Two qubits with YY coupling, and two modes with transverse and quadrature coupling

With Pauli matrices X, Y, Z and untruncated oscillators a and b, in units of a's quantum,
H = 0.25(Z₁ + Z₂) − 0.25Y₁Y₂ + a†a + 1.5b†b + 0.3(X₁ + X₂)(a + a†) + [0.4i(Y₁ − Y₂)b† + h.c.].
Bound the ground energy E from below, by sums of squares and by constraints on the ground state's moments.

Bounds are rounded outwards (lower ones down, upper ones up). Gaps and percentages come from the printed numbers, unless stated otherwise.

H is real and commutes with Z₁Z₂(−1)^(a†a + b†b) and the relabelling (2 → 1, 1 → 2, b → −b). A Ritz state with up to 8 quanta gives E ≤ −0.79262794, which is S ≈ 0.234 below the uncoupled level at −0.559. Dropping the squares A†A with A = 0.3(X₁ + X₂) + a and 1.5A†A with A = (4/15)i(Y₁ − Y₂) + b leaves −59/150 + 0.25(Z₁ + Z₂) − 0.18X₁X₂ − (11/300)Y₁Y₂, so E ≥ −0.9135, a gap of 0.52 S.

Any other squares A†A may be dropped too, if what remains acts on the qubits alone. Letting A combine a, a†, b, b† and qubit operators of the same symmetry gives −0.8098, closing 86% of that gap. Further terms in A, the best pair first, with the runners-up in brackets:
Z₁Z₂b and Z₁Z₂b†: −0.8028, 92% closed (in their place, the pair with Z₁Z₂a would reach about −0.8084 and that with Y₁Y₂b −0.8085).
(Z₁b − Z₂b) and (Z₁b† − Z₂b†): −0.7942, 99% closed (in their place, the pair with Z₁Z₂a would reach about −0.8014 and that with (Z₁b + Z₂b) −0.8021).
X₁X₂a and X₁X₂a†: −0.7937, 99% closed (in their place, the pair with (Z₁b + Z₂b) would reach about −0.7937 and that with Z₁Z₂a −0.7939).
(Z₁b + Z₂b) and (Z₁b† + Z₂b†): −0.79316, 99.6% closed (in their place, the pair with Y₁Y₂a would reach about −0.79333 and that with (i(X₁Y₂b − Y₁X₂b)) −0.79361).

Pruned and rounded, such a certificate is H = R + Σ Qᵢⱼvᵢ†vⱼ, with Q positive semidefinite and given by its lower triangle:
v = (X₁ + X₂, i(Y₁ + Y₂), a, a†),
Q = [0.101; −0.029, 0.027; 0.281, −0.022, 0.981; 0.019, −0.022, 0, 0.019].
v = (X₁ − X₂, i(Y₁ − Y₂), b, b†),
Q = [0.101; −0.096, 0.152; −0.063, 0.348, 1.459; 0.063, −0.052, 0, 0.041].
Expanding reproduces H's terms with oscillators, here up to adjoints and relabelling:
X₁a: 0.281 + 0.019 = 0.3
iY₁b: −0.348 − 0.052 = −0.4
a†a: 0.981 + 0.019 = 1
b†b: 1.459 + 0.041 = 1.5
iY₁a: 0.022 − 0.022 = 0
X₁b: −0.063 + 0.063 = 0
What remains is R = −0.822, so E ≥ −0.822. This short version closes 76% of the first gap.

Allowing every A that is linear in the oscillators is the same as minimizing ⟨H⟩ over moments of degree 2 with all ⟨A†A⟩ ≥ 0, and gives −0.792677. An eigenstate also has ⟨[H, O]⟩ = 0, which that optimum violates. Of the most violated cases, these four gain most, with shares from unrounded bounds:
[H, iY₁b] = 0.4 − 0.4Y₁Y₂ + 0.5X₁b − 1.5iY₁b − 0.6(Z₁ab + Z₁a†b) has the mean −3.7e-4. Imposed alone, it closes under 1% of what is left.
[H, X₁Z₂a] = −0.3Z₂ − 0.3iX₁Y₂ − X₁Z₂a + 0.5iY₁Z₂a − 0.6i(X₁Y₂a² + X₁Y₂a†a) − 0.8(X₁X₂ab − X₁X₂b†a + Z₁Z₂ab − Z₁Z₂b†a) has the mean 2.6e-4. Imposed alone, it closes under 1% of what is left.
[H, iY₁Z₂a] = 0.3(Y₁Y₂ − Z₁Z₂) + 0.5X₂a + 0.5X₁Z₂a − iY₁Z₂a + 0.6(Y₁Y₂a² + Y₁Y₂a†a − Z₁Z₂a² − Z₁Z₂a†a) − 0.8i(Y₁X₂ab − Y₁X₂b†a) has the mean 4.7e-4. Imposed alone, it closes under 1% of what is left.
[H, X₁b] = 0.4Z₁ + 0.4iX₁Y₂ − 1.5X₁b + 0.5iY₁b + 0.5iZ₁Y₂b − 0.8(Z₁b² − Z₁b†b) has the mean −2.9e-4. Imposed alone, it closes under 1% of what is left.
A ground state has ⟨O†[H, O]⟩ ≥ 0 as well, since O cannot lower its energy. The cases that limit the fourth moments are
O = a²: ⟨0.6(X₁a†²a + X₂a†²a) + 2a†²a²⟩ ≤ 0.
O = ab: ⟨0.4i(Y₁a†b†a − Y₂a†b†a) + 0.3(X₁a†b†b + X₂a†b†b) + 2.5a†b†ab⟩ ≤ 0.
O = b²: ⟨0.8i(Y₁b†²b − Y₂b†²b) + 3b†²b²⟩ ≤ 0.

In the table O runs over the products whose commutator fits the degree, and ⟨Oᵢ†[H, Oⱼ]⟩ is a positive matrix.
constraints | moments | lower bound | gap/S | time
degree 2: squares | 38 | −0.792677 | 2.1e-4 | 10 ms
and [H, O] | 38 | −0.792668 | 1.7e-4 | 10 ms
and O†[H, O] | 38 | −0.792668 | 1.7e-4 | 20 ms
degree 4: squares alone | 157 | −0.792677 | 2.1e-4 | 0.1 s
and O†[H, O] for O = a², ab, b² | 157 | −0.7926301 | 9.2e-6 | 0.1 s
and [H, O] | 157 | −0.7926292 | 5.4e-6 | 0.1 s
and O†[H, O] | 157 | −0.79262795* | 4.3e-8 | 0.5 s
*Proved, but the solver was too inaccurate to tell whether these constraints give more.
Squares of degree 4 alone gain nothing, as their quartic terms cannot cancel. The solver's residuals are bounded with the ground state's ‖aᵏψ‖ ≤ 0.6ᵏ and ‖bᵏψ‖ ≤ (8/15)ᵏ, which follow from taking those powers for O. Maximizing ⟨H⟩ under the last row's constraints gives E ≤ −0.7926278 with no trial state.

With ⟨H⟩ held below the Ritz bound, the sixth row encloses these moments of the equal mixture of ground states:
moment | first row's optimum (uncertified) | proved
⟨Z₁⟩ | −0.821 | [−0.8210, −0.8209]
⟨Y₁Y₂⟩ | −0.042 | [−0.0419, −0.0418]
⟨X₁a⟩ | −0.271 | [−0.2705, −0.2704]
⟨iY₁b⟩ | 0.195 | [0.1950, 0.1952]
⟨a²⟩ | 0.162 | [0.1622, 0.1623]
⟨a†a⟩ | 0.133 | [0.1323, 0.1324]
⟨b†b⟩ | 0.075 | [0.0744, 0.0745]